Proving the ground-state spin of a seven-site cluster with 17 bonds as a site energy varies

The seven sites have one orbital each, and the 17 bonds are 1–2–…–7, 1–3, 1–5, 1–6, 2–5, 2–6, 3–5, 3–6, 3–7, 4–6, 4–7 and 5–7. The Hamiltonian is H = −Σ tᵢⱼhᵢⱼ + U Σ nᵢ↑nᵢ↓, where hᵢⱼ = Σσ (c†ᵢσ cⱼσ + h.c.) hops along a bond. The hopping tᵢⱼ is 1.5 on 3–5, 3–6 and 5–6, and 1 on the other bonds, with U = 12.

Let H(λ) be this Hamiltonian with the energy of sites 3, 5 and 6 raised by λ. E(S) is the finite model's lowest energy with five electrons and total spin S. Which spin is lowest at each point of 2 ≤ λ ≤ 5?

Lower bounds are rounded down (after a tiny safety margin that can shift even round values), intervals where the spin is proved are rounded inwards, and those that contain a crossing outwards. Percentages come from the printed intervals.

Values on a grid prove nothing in between, but each E is a minimum of functions linear in λ, and so is concave. It therefore lies above the chord through any two lower bounds, between their points, and below the straight line ⟨H(λ)⟩ of any one trial state, whose slope is that state's occupation of the shifted sites. The lower bounds below come from verified Cholesky factorizations (the numbers of multiplets are 490 for S = 1/2 and 224 for S = 3/2; 0.5 s in all), and the lines from the lowest state at each point, rounded upwards.

λ | E(1/2) ≥ | line above E(1/2) | E(3/2) ≥ | line above E(3/2) | other spins ≥
2 | −4.9161 | −7.6182 + 1.3512λ | −4.8192 | −7.3728 + 1.2769λ | −1.0001
3 | −3.6063 | −7.4158 + 1.2699λ | −3.5768 | −7.2039 + 1.2091λ | −0.0001
3.5 | −2.9808 | −7.2946 + 1.2326λ | −2.9802 | −7.1013 + 1.1775λ | 0.4999
4 | −2.3733 | −7.1634 + 1.1976λ | −2.3990 | −6.9885 + 1.1474λ | 0.9999
5 | −1.2084 | −6.877 + 1.1338λ | −1.2802 | −6.7358 + 1.0912λ | 1.9999

The lines above E(3/2) from λ = 4 and 5 meet at λ ≈ 4.4964, at a height of −1.8293. The nearest rival chord, under E(1/2), is at −1.7950 there and clears both ends too, so S = 3/2 on that whole interval. Between λ = 3 and 3.5, the chord under E(3/2) minus the line −7.4158 + 1.2699λ above E(1/2) goes from 0.0293 to −0.00905, which gives S = 1/2 from 3 up to 3.382. Between λ = 4 and 3.5, the chord under E(1/2) minus the line −6.9885 + 1.1474λ above E(3/2) goes from 0.0256 to −0.0082, which gives S = 3/2 from 4 down to 3.622. The points were chosen one at a time, each near the middle of a long stretch that was still open. Using every interval's chords and the lines from its two ends, they decide this much:

point added | proved | share of the range left open
2 and 5 | S = 1/2 on (2, 2.56); S = 3/2 on (4.51, 5) | 65%
4 | S = 1/2 on (2, 2.68); S = 3/2 on (3.8, 5) | 37%
3 | S = 1/2 on (2, 3.31); S = 3/2 on (3.71, 5) | 13%
3.5 | S = 1/2 on (2, 3.504); S = 3/2 on (3.52, 5) | 0.53%

The doublet and the quartet cross somewhere in 3.504 ≤ λ ≤ 3.520. At λ = 3.5 their lines' slopes are 1.2326 and 1.1775, so raising λ favours the quartet.